The magnetization curve of a spin-(½, 1) Heisenberg strip with two sites, one triangle and one square per cell

Each cell n ∈ ℤ has spins aₙ and bₙ of lengths ½ and 1 (ħ = 1), and

H = H₀ − h Sᶻ_total, with H₀ = Σₙ [aₙ·bₙ + aₙ·aₙ₊₁ + aₙ·bₙ₊₁ − 1.5 bₙ·aₙ₊₂].

Bound M, the ground state's Sᶻ per cell, for h ≥ 0.

Bounds on energies, M and h are rounded outwards (lower ones down, upper ones up). Widths come from the printed bounds.

Let e(h) be the ground-state energy per cell. At h = 2.5, the translates of

K = 0.25 a₁·b₁ + 0.75 a₂·b₂ + 0.75 a₁·a₂ + 0.25 a₂·a₃ + a₁·b₂ − 1.5 b₁·a₃ − 2 aᶻ₁ − 1.25 aᶻ₂ + 0.75 aᶻ₃ − bᶻ₁ − 1.5 bᶻ₂

add up to H. The lowest sectors of K begin at −3.154 for total Sᶻ = ½ (18 states), −3.571 for 3/2 (12), −3.592 for 5/2 (5) and −3.25 for 7/2 (1). So e(2.5) ≥ −3.592.

Below, L ≤ e comes in the same way from clusters of up to seven spins, with the best added operator that cancels between translates. These are separate certificates, which are not printed, and L(2.5) = −3.383 improves on the bound from K. A matrix-product state with ⟨H₀⟩ ≤ ε and magnetization m (both rounded safely) gives e ≤ U = ε − hm, rounded up. Reversing all spins shows that M ≥ 0 for h > 0. A ground state at h is a trial state at h′, so (h′ − h)M ≤ U(h) − L(h′), and the best h′ on each side gives the last column. A cluster certificate proves M = 1.5 for h > 2.980.

h | ε | m | U | L | proved M
0 | −1.7502 | 0 | −1.7502 | −1.885 | within ±0.35
0.25 | −1.7398 | 0.0836 | −1.7607 | −1.898 | 0 to 0.50
0.5 | −1.7049 | 0.1758 | −1.7928 | −1.936 | 0 to 0.66
0.75 | −1.5221 | 0.5 | −1.8971 | −2.011 | 0.01 to 0.75
1 | −1.5221 | 0.5 | −2.0221 | −2.135 | 0.17 to 0.85
1.25 | −1.2261 | 0.75 | −2.1636 | −2.286 | 0.30 to 0.97
1.5 | −1.2261 | 0.75 | −2.3511 | −2.459 | 0.45 to 1.04
1.75 | −0.8019 | 1 | −2.5519 | −2.658 | 0.55 to 1.11
2 | −0.8019 | 1 | −2.8019 | −2.886 | 0.68 to 1.17
2.25 | −0.8019 | 1 | −3.0519 | −3.129 | 0.79 to 1.27
2.5 | −0.4174 | 1.1666 | −3.3339 | −3.383 | 0.90 to 1.34
2.75 | −0.0018 | 1.3261 | −3.6485 | −3.689 | 1.06 to 1.41
3 | 0.5 | 1.5 | −4 | −4 | 1.5

The trial states stay at m ≈ 1/2 (1/3 of saturation) from h = 0.75 to 1, but with U − L up to 0.1139 there, M is held only loosely. The trial state at h = 0.75 has, averaged over n, ⟨aᶻₙ⟩ = 0.020, ⟨bᶻₙ⟩ = 0.480, ⟨aₙ·bₙ⟩ = −0.529, ⟨aₙ·aₙ₊₁⟩ = 0.058, ⟨aₙ·bₙ₊₁⟩ = −0.509 and ⟨bₙ·aₙ₊₂⟩ = 0.362.

The trial states stay at m ≈ 3/4 (1/2 of saturation) from h = 1.25 to 1.5, but with U − L up to 0.1224 there, M is held only loosely. The trial state at h = 1.25 has, averaged over n, ⟨aᶻₙ⟩ = 0.109, ⟨bᶻₙ⟩ = 0.641, ⟨aₙ·bₙ⟩ = −0.358, ⟨aₙ·aₙ₊₁⟩ = 0.055, ⟨aₙ·bₙ₊₁⟩ = −0.335 and ⟨bₙ·aₙ₊₂⟩ = 0.392.

The trial states stay at m ≈ 1 (2/3 of saturation) from h = 1.75 to 2.25, but with U − L up to 0.1061 there, M is held only loosely. The trial state at h = 1.75 has, averaged over n, ⟨aᶻₙ⟩ = 0.174, ⟨bᶻₙ⟩ = 0.826, ⟨aₙ·bₙ⟩ = −0.106, ⟨aₙ·aₙ₊₁⟩ = −0.080, ⟨aₙ·bₙ₊₁⟩ = −0.085 and ⟨bₙ·aₙ₊₂⟩ = 0.354.

At h = 2, the rows 1.25 and 2.5 give (−2.286 + 2.8019)/0.75 ≤ M ≤ (−2.8019 + 3.383)/0.5. That interval depends on the cluster (a run of sites in the order a₁, b₁, a₂, …) as follows. The row a₁…a₃ beats the −3.592 of K on the same cluster, because K has only simple weights and no other added operator.

best of up to three clusters of each length, by the sum of both L | L(1.25) | L(2.5) | M(2) | width, as a part of saturation | time
a₁…a₃ | −2.417 | −3.435 | 0.51 to 1.27 | 51% | 0.2 s
a₁…b₃ | −2.38 | −3.41 | 0.56 to 1.22 | 44% | 0.4 s
first table (up to 7 spins) | −2.286 | −3.383 | 0.68 to 1.17 | 33% | 3 s

The rounded table can't prove an exactly flat plateau, but it limits how wide one can be. A state of magnetization M has ⟨H₀⟩ ≥ L + hM for every row of the first table. To be a ground state it must lie at or below every trial energy, which is possible only between the fields listed here for chosen values of M.

M | ⟨H₀⟩ ≥ | lowest h | highest h
0 | −1.885 | 0 | (−1.5221 + 1.885)/0.5 ≤ 0.73
1/2 | −1.635 | (−1.635 + 1.7398)/(0.5 − 0.0836) ≥ 0.25 | (−1.2261 + 1.635)/(0.75 − 0.5) ≤ 1.64
3/4 | −1.334 | (−1.334 + 1.5221)/(0.75 − 0.5) ≥ 0.75 | (−0.8019 + 1.334)/(1 − 0.75) ≤ 2.13
1 | −0.879 | (−0.879 + 1.2261)/(1 − 0.75) ≥ 1.38 | (−0.0018 + 0.879)/(1.3261 − 1) ≤ 2.69